Five strictly correlated electrons in a dome-shaped cloud with a dome-shaped core

In continuous three-dimensional space, five electrons have a density ρ that is the sum of a part ∝ (1 − r²/4) for r < 2, holding 3, and a part ∝ (1 − r²/16)³ for r < 4, holding 2. Pairs at distance d repel with w = 1/d. V is the least mean repulsion of any plan, a joint distribution of the 5 positions with density ρ.

Bounds on V are rounded outwards (lower ones down, upper ones up), and percentages come from the printed numbers unless stated otherwise.

A first bound uses only ∫r²ρ = 3·(12/7) + 2·(48/11) = 1068/77. As Σ_{i<j} d² = 5Σ|r_i|² − |Σr_i|², the mean d² of the 10 pairs is at most (1/2)·(1068/77) ≈ 6.94, and since w is falling and convex in d², V is at least 10 times w at that d²: V ≥ 3.79.

Upper bounds. The mean number N(r) within r is 1, 2, … at r = 1.01, 1.33, 1.60, 1.98. Cut ρ into 2000 thin shells of equal weight, deal them into 400 equally likely configurations, optimize each one's angles and rotate it at random. Placing electrons at N(r) = t, 1 + t, 2 + t, … for 0 < t < 1 gives V ≤ 4.3078, the zigzag t, 2 − t, 2 + t, 4 − t, 4 + t gives 4.2763, and annealing the deal gives 4.2693 (3 s).

Lower bounds. Suppose w ≥ g = u(r) + u(r′) + Σ_{l≤L} K_l(r, r′) P_l(cos θ) at all radii and mutual angles θ, where each kernel K_l is positive semidefinite. Summed over all pairs and self-pairs, its term is a sum of squared multipole moments, which average at least those of ρ (zero for l > 0). So V ≥ 4∫ρu + ½∬ρρK₀ − ½Σ∫ρK_l(r, r). A semidefinite program finds g in 16 radial splines, and interval arithmetic checks it everywhere, lowering it slightly where needed. Gaps to the best plan are relative to its repulsion:
L | unknowns | V ≥ | gap | time | g at r = r′ = 1.5
0 | 136 | 3.4738 | 19% | 3 s | 0.333
1 | 272 | 4.2429 | 0.62% | 4 s | 0.463 + 0.166 cos θ
2 | 408 | 4.2658 | 0.082% | 7 s | 0.493 + 0.207 cos θ + 0.048 P₂
3 | 544 | 4.2659 | 0.080% | 7 s | 0.492 + 0.207 cos θ + 0.048 P₂
4 | 680 | no gain | 0.080% | 8 s | 0.492 + 0.206 cos θ + 0.047 P₂
Terms of g under 0.0005 in size are left out.

So 4.2659 ≤ V ≤ 4.2693. What follows is uncertified. In the best plan, multipole fluctuations account for 4% of the unrounded gap (l = 1), 11% (l = 2) and 3% (l = 3). The rest is any other l, w − g on the plan's pairs, and discretization.

The bound's derivative approximates the Kantorovich potential v = δV/δρ; a trap −v would balance the repulsion. The last three columns are averages over the best plan, for an electron at r and for the count within r:
r | N(r) | ρ | v − v(2.9) | r² × outward force | distance to nearest neighbour | count's variance
0.57 | 0.20 | 0.25 | 1.28 | 0.16 | 1.8 | 0.16
0.84 | 0.61 | 0.23 | 1.13 | 0.43 | 1.8 | 0.24
1 | 0.98 | 0.21 | 1.03 | 0.64 | 1.8 | 0.20
1.2 | 1.57 | 0.18 | 0.901 | 0.93 | 1.8 | 0.47
1.3 | 1.91 | 0.16 | 0.836 | 1.08 | 1.9 | 0.52
1.5 | 2.63 | 0.13 | 0.707 | 1.42 | 1.9 | 0.47
1.6 | 2.99 | 0.11 | 0.644 | 1.60 | 1.9 | 0.25
1.7 | 3.33 | 0.089 | 0.582 | 1.78 | 1.9 | 0.32
1.9 | 3.87 | 0.045 | 0.460 | 2.11 | 2.0 | 0.15
2.4 | 4.43 | 0.013 | 0.205 | 2.69 | 2.2 | 0.24
2.9 | 4.80 | 0.0052 | 0 | 3.07 | 2.8 | 0.16

How closely the rounded series for g follow w at r = r′ = 1.5 (rounded and not yet lowered, they can slightly exceed it):
θ | w | L = 1 | L = 2 | L = 4
15° | 2.554 | 0.623 | 0.736 | 0.733
30° | 1.288 | 0.607 | 0.702 | 0.700
45° | 0.871 | 0.580 | 0.651 | 0.649
60° | 0.667 | 0.546 | 0.591 | 0.589
75° | 0.548 | 0.506 | 0.527 | 0.527
90° | 0.471 | 0.463 | 0.469 | 0.469
105° | 0.420 | 0.420 | 0.420 | 0.420
120° | 0.385 | 0.380 | 0.384 | 0.383
150° | 0.345 | 0.319 | 0.344 | 0.343
180° | 0.333 | 0.297 | 0.334 | 0.333

Each program's dual is a relaxed pair distribution. In any plan 5 + 2⟨Σ_{i<j} P_l(cos θ)⟩ is a mean square, but these distributions need to keep it nonnegative only for l ≤ L:
l | L = 1 | L = 2 | L = 4 | plan
1 | 0.2 | 0.2 | 0.2 | 0.2
2 | −2.6 | 0.4 | 0.4 | 0.5
3 | 11 | 6 | 6 | 7
4 | 8 | 10 | 10 | 8
5 | −0.3 | 0.2 | 0.3 | 3
6 | 6 | 7 | 7 | 5

Some of the plan's configurations, as radii and angles from the outermost, with their repulsion before rounding:
2.8 at 0°, 1.6 at 116°, 1.5 at 115°, 1.5 at 113°, 0.45 at 4°: repulsion 4.16
2.2 at 0°, 1.9 at 155°, 1.4 at 99°, 1.3 at 94°, 0.65 at 72°: repulsion 4.33
2.1 at 0°, 1.9 at 164°, 1.4 at 95°, 1.3 at 92°, 0.78 at 79°: repulsion 4.37
2.0 at 0°, 2.0 at 169°, 1.3 at 94°, 1.2 at 91°, 0.88 at 85°: repulsion 4.40
2.3 at 0°, 1.8 at 151°, 1.5 at 106°, 0.97 at 82°, 0.89 at 79°: repulsion 4.34